Bounds on the charge dispersion of a superconducting island with Josephson energy −5 cos φ − 2 cos 6φ

A superconducting island has H = 4(n − g)² + V in units of its charging energy e²/2C, with V = −5 cos φ − 2 cos 6φ. The phase φ has period 2π, and n = −i d/dφ counts Cooper pairs, with no cut-off. The offset charge is g. Bound the charge dispersion, Δ, which is the ground energy at g = ½ minus that at g = 0.

Bounds, including derived ones, are rounded outwards (lower ones down, upper ones up). The relative width of Δ's interval comes from the printed numbers.

Gauging g away makes ψ periodic at g = 0 and antiperiodic at g = ½. Let E₀ be the lowest periodic level, and E₊ and E₋ the lowest even and odd antiperiodic ones, so that Δ = min(E₊, E₋) − E₀. In z = cos φ, V = −64z⁶ + 96z⁴ − 36z² − 5z + 2. Each of these states has the sign of a known function G, so μₜ = ∫zᵗ Gψ dφ are moments of a positive measure (Handy and Bessis). Write (H − E)Gh = GR, with primes for d/dz. Then ∫GRψ = 0 for h = zᵗ is their recursion, and their Hankel minors are nonnegative.
For E₀, with G = 1 and μ₀ = 1:
  R = (4z² − 4)h″ + 4zh′ + (−64z⁶ + 96z⁴ − 36z² − 5z + 2 − E)h
  −64μₜ₊₆ + 96μₜ₊₄ − 36μₜ₊₂ − 5μₜ₊₁ + [2(2t² + 1) − E]μₜ − 4t(t − 1)μₜ₋₂ = 0
  μ₆ = (2 − E − 5μ₁ − 36μ₂ + 96μ₄)/64
  μ₇ = (6μ₁ − Eμ₁ − 5μ₂ − 36μ₃ + 96μ₅)/64
  μ₈ = (−10 − 3E − 15μ₁ − 72μ₂ − 2Eμ₂ − 10μ₃ + 216μ₄)/128
  μ₄μ₆ − μ₅² = (2μ₄ − Eμ₄ − 5μ₁μ₄ − 36μ₂μ₄ + 96μ₄² − 64μ₅²)/64 ≥ 0
For E₊, with G = cos(φ/2) and μ₀ = 1:
  R = (4z² − 4)h″ + (8z − 4)h′ + (−64z⁶ + 96z⁴ − 36z² − 5z + 3 − E)h
  −64μₜ₊₆ + 96μₜ₊₄ − 36μₜ₊₂ − 5μₜ₊₁ + [(4t² + 4t + 3) − E]μₜ − 4tμₜ₋₁ − 4t(t − 1)μₜ₋₂ = 0
  μ₆ = (3 − E − 5μ₁ − 36μ₂ + 96μ₄)/64
  μ₇ = (−4 + 11μ₁ − Eμ₁ − 5μ₂ − 36μ₃ + 96μ₅)/64
  μ₈ = (−7 − 3E − 31μ₁ − 54μ₂ − 2Eμ₂ − 10μ₃ + 216μ₄)/128
  μ₄μ₆ − μ₅² = (3μ₄ − Eμ₄ − 5μ₁μ₄ − 36μ₂μ₄ + 96μ₄² − 64μ₅²)/64 ≥ 0
For E₋, with G = sin(φ/2) and μ₀ = 1:
  R = (4z² − 4)h″ + (8z + 4)h′ + (−64z⁶ + 96z⁴ − 36z² − 5z + 3 − E)h
  −64μₜ₊₆ + 96μₜ₊₄ − 36μₜ₊₂ − 5μₜ₊₁ + [(4t² + 4t + 3) − E]μₜ + 4tμₜ₋₁ − 4t(t − 1)μₜ₋₂ = 0
  μ₆ = (3 − E − 5μ₁ − 36μ₂ + 96μ₄)/64
  μ₇ = (4 + 11μ₁ − Eμ₁ − 5μ₂ − 36μ₃ + 96μ₅)/64
  μ₈ = (−7 − 3E + μ₁ − 54μ₂ − 2Eμ₂ − 10μ₃ + 216μ₄)/128
  μ₄μ₆ − μ₅² = (3μ₄ − Eμ₄ − 5μ₁μ₄ − 36μ₂μ₄ + 96μ₄² − 64μ₅²)/64 ≥ 0

An h with R > 0 contradicts this, and so excludes E. For G = 1 and E = −2.19,
  h = z⁸ + 4z⁷ + 4.3z⁶ − 5z⁵ − 7.93z⁴ + 1.47z³ + 6.4z² + 11.94z + 12.28
  h′ = 8z⁷ + 28z⁶ + 25.8z⁵ − 25z⁴ − 31.72z³ + 4.41z² + 12.8z + 11.94
  h″ = 56z⁶ + 168z⁵ + 129z⁴ − 100z³ − 95.16z² + 8.82z + 12.8
  R = −64z¹⁴ − 256z¹³ − 179.2z¹² + 704z¹¹ + 884.32z¹⁰ − 723.08z⁹ − 1085.49z⁸ + 336.22z⁷ + 552.177z⁶ − 59.98z⁵ − 115.6167z⁴ − 2.7607z³ + 8.076z² + 1.1086z + 0.2532
R is positive for −1 < z < 1. As h > 0 too, the local energy E + R/h exceeds E, and E₀ > −2.19 (Barta).
For G = 1 and E = −2.145,
  h = −z⁸ − 5z⁷ − 5.6z⁶ + 6.3z⁵ + 9.85z⁴ − 1.87z³ − 7.82z² − 14.57z − 14.84
  h′ = −8z⁷ − 35z⁶ − 33.6z⁵ + 31.5z⁴ + 39.4z³ − 5.61z² − 15.64z − 14.57
  h″ = −56z⁶ − 210z⁵ − 168z⁴ + 126z³ + 118.2z² − 11.22z − 15.64
  R = 64z¹⁴ + 320z¹³ + 262.4z¹² − 883.2z¹¹ − 1132z¹⁰ + 909.48z⁹ + 1412.535z⁸ − 446.565z⁷ − 792.672z⁶ + 115.4635z⁵ + 209.45825z⁴ − 15.45115z³ − 23.2439z² + 0.40735z + 1.0482
R is positive for −1 < z < 1, with minimum 0.036 at z ≈ 0.340. Here h < 0, so the local energy E + R/h is below E, and E₀ < −2.145.
For G = cos(φ/2) and E = −2.11,
  h = z⁸ + 10z⁷ + 22z⁶ − 9.5z⁵ − 35z⁴ − 0.1z³ + 19.52z² + 32.3z + 55.94
  h′ = 8z⁷ + 70z⁶ + 132z⁵ − 47.5z⁴ − 140z³ − 0.3z² + 39.04z + 32.3
  h″ = 56z⁶ + 420z⁵ + 660z⁴ − 190z³ − 420z² − 0.6z + 39.04
  R = −64z¹⁴ − 640z¹³ − 1312z¹² + 1568z¹¹ + 4316z¹⁰ − 1270.6z⁹ − 5158.17z⁸ + 414.3z⁷ + 2905.68z⁶ − 117.145z⁵ − 760.83z⁴ + 54.289z³ + 74.0872z² − 10.007z + 0.4934
R is positive for −1 < z < 1, with minimum 0.024 at z ≈ 0.835. Also h > 0, so E₊ > −2.11.
For G = cos(φ/2) and E = −2.07,
  h = −z⁸ − 20z⁷ − 40z⁶ + 19z⁵ + 63.1z⁴ − 0.1z³ − 34.9z² − 59.7z − 101.7
  h′ = −8z⁷ − 140z⁶ − 240z⁵ + 95z⁴ + 252.4z³ − 0.3z² − 69.8z − 59.7
  h″ = −56z⁶ − 840z⁵ − 1200z⁴ + 380z³ + 757.2z² − 0.6z − 69.8
  R = 64z¹⁴ + 1280z¹³ + 2464z¹² − 3136z¹¹ − 7842.4z¹⁰ + 2555.4z⁹ + 9538.13z⁸ − 1222.2z⁷ − 5347z⁶ + 653.23z⁵ + 1281.617z⁴ − 211.207z³ − 82.443z² + 9.821z + 2.381
R is positive for −1 < z < 1, with minimum 0.054 at z ≈ 0.651. Here h < 0, so the local energy E + R/h is below E, and E₊ < −2.07.
Together these prove 0.035 < E₊ − E₀ < 0.12. The table has the best bounds found as more moments are used, each with an exactly checked h. Diagonalization guides the search for E.

moments up to | E₀ | E₊ | E₋ | Δ | seconds
z⁶ | [−7.1, 6.4] | [−6.1, 7.5] | [−6.1, 7.4] | ≤ 14.5 | 0.1
z⁸ | [−4.3, −0.1] | [−4.1, −0.06] | [0.3, 4.6] | ≤ 4.24 | 0.1
z¹⁰ | [−4.2, −0.1] | [−4.0, −0.1] | [0.5, 4.4] | ≤ 4.1 | 0.1
z¹² | [−2.7, −1.4] | [−2.28, −1.80] | [1.8, 2.92] | ≤ 0.9 | 0.1
z¹⁶ | [−2.183, −2.152] | [−2.104, −2.077] | [2.468, 2.495] | [0.048, 0.106] | 0.2
z²⁰ | [−2.167549, −2.167482] | [−2.090896, −2.090839] | [2.481246, 2.481306] | [0.076586, 0.076710] | 0.4

The last interval for Δ has a width of 0.0016 times its midpoint. At g = ½ the ground state is even about φ = 0 in this gauge, and the first excitation energy lies in [4.572085, 4.572202].

The same method gives Δ as the capacitance is scaled, with V and the unit of energy kept.

factor | Δ
0.5 | [0.528289, 0.528317]
1 | [0.076586, 0.076710]
2 | [0.00494435, 0.00494492]
3 | [0.0006036613, 0.0006036685]